Is the CCSD density matrix that of any state? Nitroketene (C₂HNO₃) with C1–C2 at 2.6 Å, (8e, 8o)

The model geometry is planar Cs, with these bond lengths in Å: C1–O1 1.15; C1–C2 1.31; C2–N 1.43; N–O2 1.21; N–O3 1.21; C2–H 1.08. Angles: O1–C1–C2 180°, C1–C2–N 124°, O2–N–C2 116°, O3–N–C2 118°, H–C2–N 115°. Dihedral: C1–C2–N–O2 180°. From there C1–C2 is set to 2.6 Å, the pieces moving rigidly. H is the Coulomb Hamiltonian of 8 electrons in the 8 natural orbitals of a ¹A′ CASSCF/6-31G solution, with 18 inner orbitals (16 a′, 2 a″) kept full. This finite model is defined by its integrals in double precision, and its lower bounds say nothing about the continuum.

Orbitals (Cs labels; main atomic weights):
1 (a′): on C1; C1 2s 67%, C1 2p 24%
2 (a′): in-plane π(C1–O1); O1 2p 70%, C1 2p 30%
3 (a′): on C2; C2 2p 55%, C2 2s 37%
4 (a″): nonbonding π; O3 2p 50%, O2 2p 50%
5 (a″): π*(N–O); O3 2p 29%, O2 2p 29%, C2 2p 24%
6 (a″): π*(C2–N); C2 2p 71%, N 2p 17%
7 (a′): in-plane π*(C1–O1); C1 2p 68%, O1 2p 28%
8 (a″): π*(C1–O1); C1 2p 76%, O1 2p 22%

The determinant Φ with occupations |22220000⟩ lies at −354.8030 hartree. E is H's lowest singlet eigenvalue, in millihartree (mEh) from there, and −E will be called the correlation energy. Which positivity conditions do the CCSD moments break, and does that take the CCSD energy below E?

Energy bounds are rounded outwards (lower ones down, upper ones up), and the Hartree–Fock, MP2, CCSD and CCSD(T) energies towards E. The bounds' gaps, and the percentages that follow, come from the printed numbers.

⟨H⟩ is linear in the one- and two-electron density matrices (the moments), so its minimum under conditions that every state obeys is a lower bound, here certified in interval arithmetic. The minimizing moments are called the optimum. With annihilators a, occupations n = a†a and their total N, ⟨B†B⟩ ≥ 0 for any linear combination B of monomials aa (D), a†a† (Q) or a†a (G). For aaa (T1) or a†aa (T2), the three-electron terms cancel in ⟨B†B + BB†⟩ ≥ 0. The moments are spin-invariant, and obey the sum rules ⟨X(N − 8)⟩ = ⟨XS_z⟩ = 0 for X = 1 or a†a.

Full CI (900 ¹A′ functions) gives a state Ψ with the leading weights |22220000⟩ 0.772, |22202000⟩ 0.096, |22021100⟩ 0.030, |22020200⟩ 0.026, |20220020⟩ 0.020, |22201100⟩ 0.018. Ψ proves E ≤ −146.367 and is numerically exact, so a lower bound's gap to that is its own slack. MP2, CCSD (iterated from the CISD amplitudes) and CCSD(T) are floating-point values for the same H, on the restricted Hartree–Fock solution that Φ relaxes to. Its HOMO–LUMO gap is 0.40 hartree. In mEh from Φ, it lies at −0.725, MP2 at −78.973, CCSD at −146.242 and CCSD(T) at −146.457.

The CCSD moments are symmetrized matrix elements between its left (Λ) and right states. They obey the sum rules and give its energy, but since the two states differ, squares need not be positive. Like the optima, they are uncertified. In this selection, n with no arrow counts both spins, and S is an orbital's spin.
rounded mean of | Ψ | CCSD | DQG+T1+T2 | DQG
n₁ | 1.968 | 1.969 | 1.968 | 1.951
n₂ | 1.949 | 1.949 | 1.948 | 1.934
n₃ | 1.847 | 1.846 | 1.845 | 1.757
n₄ | 1.748 | 1.746 | 1.748 | 1.737
n₅ | 0.282 | 0.284 | 0.283 | 0.340
n₆ | 0.121 | 0.122 | 0.122 | 0.159
n₇ | 0.059 | 0.058 | 0.059 | 0.068
n₈ | 0.027 | 0.026 | 0.027 | 0.052
a†₅↑a†₅↓a₄↓a₄↑ | −0.298 | −0.299 | −0.298 | −0.287
a†₆↑a†₆↓a₃↓a₃↑ | −0.174 | −0.175 | −0.174 | −0.187
a†₇↑a†₇↓a₂↓a₂↑ | −0.157 | −0.157 | −0.157 | −0.164
S₅·S₆ | −0.037 | −0.041 | −0.038 | −0.053

An eigenvalue is the least value of a condition's mean square over B with coefficients of norm 1. For the CCSD moments:
condition | eigenvalue | its operator B
D | −0.0016 | 0.88 a₆↓a₆↑ − 0.30 a₆↓a₅↑ + 0.30 a₆↑a₅↓ + 0.12 a₄↓a₄↑ + …
Q | −0.00023 | 0.48 a†₁↑a†₃↓ − 0.48 a†₁↓a†₃↑ + 0.42 a†₃↑a†₃↓ + 0.37 a†₄↑a†₄↓ + 0.32 a†₁↑a†₁↓ + …
G | −0.0010 | 0.66 a†₄↑a₆↑ − 0.66 a†₄↓a₆↓ − 0.20 a†₄↑a₅↑ + 0.20 a†₄↓a₅↓ + 0.14 a†₅↑a₄↑ + …
T1 | −0.00013 | 0.58 a₅↓a₅↑a₄↑ + 0.52 a₆↓a₅↑a₄↑ − 0.50 a₆↑a₅↓a₄↑ − 0.35 a₆↓a₆↑a₄↑ + 0.14 a₄↑a₃↓a₃↑ + …
T2 | −0.0057 | 0.40 n₆↓a₅↑ + 0.36 n₅↓a₅↑ + 0.29 n₆↑a₅↑ + 0.28 a†₅↓a₄↓a₄↑ − 0.22 n₃↑a₆↑ + …

CCSD violates D, for example on orbitals 4 [nonbonding π], 5 [π*(N–O)] and 6 [π*(C2–N)]. Take B₁ = a₄↓a₄↑, B₂ = a₆↓a₆↑ and B₃ = a₆↓a₅↑.
rounded mean of | Ψ | CCSD
B₁†B₁ = n₄↑n₄↓ | 0.8739 | 0.8732
B₂†B₂ = n₆↑n₆↓ | 0.0354 | 0.0333
B₃†B₃ = n₅↑n₆↓ | 0.0320 | 0.0274
B₁†B₂ = a†₄↑a†₄↓a₆↓a₆↑ | −0.0299 | −0.0296
B₁†B₃ = a†₄↑a†₄↓a₆↓a₅↑ | 0.0965 | 0.0968
B₂†B₃ = n₆↓a†₆↑a₅↑ | 0.0185 | 0.0208
For B = B₁ + 5B₂ − 7B₃, the last column gives ⟨B†B⟩ = 0.8732 + 25×0.0333 + 49×0.0274 − 10×0.0296 − 14×0.0968 − 70×0.0208 = −0.0589, against 0.3819 in Ψ.

CCSD violates Q, for example on orbitals 1 [on C1], 2 [in-plane π(C1–O1)], 3 [on C2] and 7 [in-plane π*(C1–O1)]. Take B₁ = a†₇↑a†₇↓, B₂ = a†₂↑a†₂↓ and B₃ = a†₁↑a†₃↓.
rounded mean of | Ψ | CCSD
B₁†B₁ = (1−n₇↑)(1−n₇↓) = 1 − n₇↑ − n₇↓ + n₇↑n₇↓ | 0.970350 | 0.970785
B₂†B₂ = (1−n₂↑)(1−n₂↓) = 1 − n₂↑ − n₂↓ + n₂↑n₂↓ | 0.025580 | 0.025350
B₃†B₃ = (1−n₁↑)(1−n₃↓) = 1 − n₁↑ − n₃↓ + n₁↑n₃↓ | 0.002967 | 0.001956
B₁†B₂ = a₇↓a₇↑a†₂↑a†₂↓ = a†₂↑a†₂↓a₇↓a₇↑ | −0.157382 | −0.156730
B₁†B₃ = a₇↓a₇↑a†₁↑a†₃↓ = a†₁↑a†₃↓a₇↓a₇↑ | 0.017071 | 0.016987
B₂†B₃ = a₂↓a₂↑a†₁↑a†₃↓ = a†₁↑a†₃↓a₂↓a₂↑ | −0.002952 | −0.003097
For B = 3B₁ + 19B₂ + 4B₃, the last column gives ⟨B†B⟩ = 9×0.970785 + 361×0.025350 + 16×0.001956 − 114×0.156730 + 24×0.016987 − 152×0.003097 = −0.010565, against 0.034454 in Ψ.

CCSD violates G, for example on orbitals 4 [nonbonding π], 5 [π*(N–O)] and 6 [π*(C2–N)]. Take B₁ = a†₅↑a₄↓, B₂ = a†₆↑a₄↓ and B₃ = a†₄↑a₆↓.
rounded mean of | Ψ | CCSD
B₁†B₁ = n₄↓(1−n₅↑) = n₄↓ − n₄↓n₅↑ | 0.8495 | 0.8469
B₂†B₂ = n₄↓(1−n₆↑) = n₄↓ − n₄↓n₆↑ | 0.8304 | 0.8233
B₃†B₃ = (1−n₄↑)n₆↓ = n₆↓ − n₄↑n₆↓ | 0.0169 | 0.0111
B₁†B₂ = −n₄↓a†₆↑a₅↑ | −0.0326 | −0.0361
B₁†B₃ = a†₄↓a₅↑a†₄↑a₆↓ = −a†₄↑a†₄↓a₆↓a₅↑ | −0.0965 | −0.0968
B₂†B₃ = a†₄↓a₆↑a†₄↑a₆↓ = −a†₄↑a†₄↓a₆↓a₆↑ | 0.0299 | 0.0296
For B = 3B₁ − B₂ + 24B₃, the last column gives ⟨B†B⟩ = 9×0.8469 + 0.8233 + 576×0.0111 + 6×0.0361 − 144×0.0968 − 48×0.0296 = −0.3044, against 3.0747 in Ψ.

CCSD violates T1, for example on orbitals 4 [nonbonding π], 5 [π*(N–O)] and 6 [π*(C2–N)]. Take B₁ = a₆↑a₅↓a₅↑, B₂ = a₆↓a₆↑a₅↑, B₃ = a₆↑a₄↓a₄↑ and B₄ = a₅↑a₄↓a₄↑ (braces are anticommutators).
rounded mean of | Ψ | CCSD
{B₁†, B₁} = n₅↑n₅↓n₆↑ + (1−n₅↑)(1−n₅↓)(1−n₆↑) = 1 − n₅↑ − n₅↓ − n₆↑ + n₅↑n₅↓ + n₅↑n₆↑ + n₅↓n₆↑ | 0.81303 | 0.79702
{B₂†, B₂} = n₅↑n₆↑n₆↓ + (1−n₅↑)(1−n₆↑)(1−n₆↓) | 0.81288 | 0.79689
{B₃†, B₃} = n₄↑n₄↓n₆↑ + (1−n₄↑)(1−n₄↓)(1−n₆↑) | 0.15264 | 0.16561
{B₄†, B₄} = n₄↑n₄↓n₅↑ + (1−n₄↑)(1−n₄↓)(1−n₅↑) | 0.03426 | 0.03731
{B₁†, B₂} = −[n₅↑n₆↑ − (1−n₅↑)(1−n₆↑)]a†₅↓a₆↓ = (1 − n₅↑ − n₆↑)a†₅↓a₆↓ | 0.00009 | 0.00009
{B₁†, B₃} = [n₆↑ + (1−n₆↑)]a†₅↑a†₅↓a₄↓a₄↑ = a†₅↑a†₅↓a₄↓a₄↑ | −0.29789 | −0.29869
{B₁†, B₄} = [n₅↑ + (1−n₅↑)]a†₅↓a†₆↑a₄↓a₄↑ = a†₅↓a†₆↑a₄↓a₄↑ | −0.09654 | −0.09681
{B₂†, B₃} = −[n₆↑ + (1−n₆↑)]a†₅↑a†₆↓a₄↓a₄↑ = −a†₅↑a†₆↓a₄↓a₄↑ | −0.09654 | −0.09681
{B₂†, B₄} = [n₅↑ + (1−n₅↑)]a†₆↑a†₆↓a₄↓a₄↑ = a†₆↑a†₆↓a₄↓a₄↑ | −0.02993 | −0.02956
{B₃†, B₄} = [n₄↑n₄↓ − (1−n₄↑)(1−n₄↓)]a†₆↑a₅↑ = −(1 − n₄↑ − n₄↓)a†₆↑a₅↑ | 0.06523 | 0.07197
For B = 3B₁ + B₂ + 14B₃ − 18B₄, the last column gives ⟨B†B + BB†⟩ = 9×0.79702 + 0.79689 + 196×0.16561 + 324×0.03731 + 6×0.00009 − 84×0.29869 + 108×0.09681 − 28×0.09681 + 36×0.02956 − 504×0.07197 = −0.03527, against 0.05037 in Ψ.

CCSD violates T2, for example on orbitals 4 [nonbonding π], 5 [π*(N–O)] and 6 [π*(C2–N)]. Take B₁ = a†₄↓a₆↑a₅↑, B₂ = a†₅↓a₆↑a₄↑ and B₃ = a†₅↓a₅↑a₄↑.
rounded mean of | Ψ | CCSD
{B₁†, B₁} = (1−n₄↓)n₅↑n₆↑ + n₄↓(1−n₅↑)(1−n₆↑) = n₄↓ − n₄↓n₅↑ − n₄↓n₆↑ + n₅↑n₆↑ | 0.81307 | 0.79707
{B₂†, B₂} = n₄↑(1−n₅↓)n₆↑ + (1−n₄↑)n₅↓(1−n₆↑) | 0.12777 | 0.13820
{B₃†, B₃} = n₄↑n₅↑(1−n₅↓) + (1−n₄↑)(1−n₅↑)n₅↓ | 0.02492 | 0.02747
{B₁†, B₂} = −[n₆↑ + (1−n₆↑)]a†₅↑a†₅↓a₄↓a₄↑ = −a†₅↑a†₅↓a₄↓a₄↑ | 0.29789 | 0.29869
{B₁†, B₃} = −[n₅↑ + (1−n₅↑)]a†₅↓a†₆↑a₄↓a₄↑ = −a†₅↓a†₆↑a₄↓a₄↑ | 0.09654 | 0.09681
{B₂†, B₃} = [n₄↑(1−n₅↓) − (1−n₄↑)n₅↓]a†₆↑a₅↑ = (n₄↑ − n₅↓)a†₆↑a₅↑ | 0.05118 | 0.05667
For B = 3B₁ − 14B₂ + 18B₃, the last column gives ⟨B†B + BB†⟩ = 9×0.79707 + 196×0.13820 + 324×0.02747 − 84×0.29869 + 108×0.09681 − 504×0.05667 = −0.03505, against 0.04347 in Ψ.

The lower bounds L are:
conditions | L | gap over −E | seconds
DQ | −2149.626 | 1369% | 0.1
DQG | −154.841 | 5.8% | 0.2
DQG+T1 | −147.881 | 1.0% | 0.5
DQG+T1+T2 | −146.477 | 0.075% | 4.0
Each comes with an identity ⟨H⟩ − L = a sum of squares, which holds for any moments that obey the sum rules. Split by condition, the certificates found give, in mEh:
certificate | moments | D | Q | G | T1 | T2 | rounding | ⟨H⟩ − L
DQ | Ψ | 1020.646 | 982.612 | – | – | – | 0.001 | 2003.259
DQ | CCSD | 1020.721 | 982.663 | – | – | – | 0.000 | 2003.384
DQG | Ψ | 0.989 | 1.415 | 6.069 | – | – | 0.001 | 8.474
DQG | CCSD | 0.899 | 1.407 | 6.293 | – | – | 0.000 | 8.599
DQG+T1 | Ψ | 0.106 | 0.122 | 0.503 | 0.782 | – | 0.001 | 1.514
DQG+T1 | CCSD | 0.075 | 0.154 | 0.490 | 0.920 | – | 0.000 | 1.639
DQG+T1+T2 | Ψ | 0.003 | 0.014 | 0.008 | 0.007 | 0.078 | 0.000 | 0.110
DQG+T1+T2 | CCSD | 0.017 | 0.012 | 0.005 | 0.011 | 0.188 | 0.002 | 0.235

CCSD is at least 0.125 mEh above E (about 0.085% of −E), although no state has its moments. CCSD(T) lies within the last pair of printed bounds, which do not say on which side of E it is. MP2 is at least 67.394 mEh above E (about 46% of −E).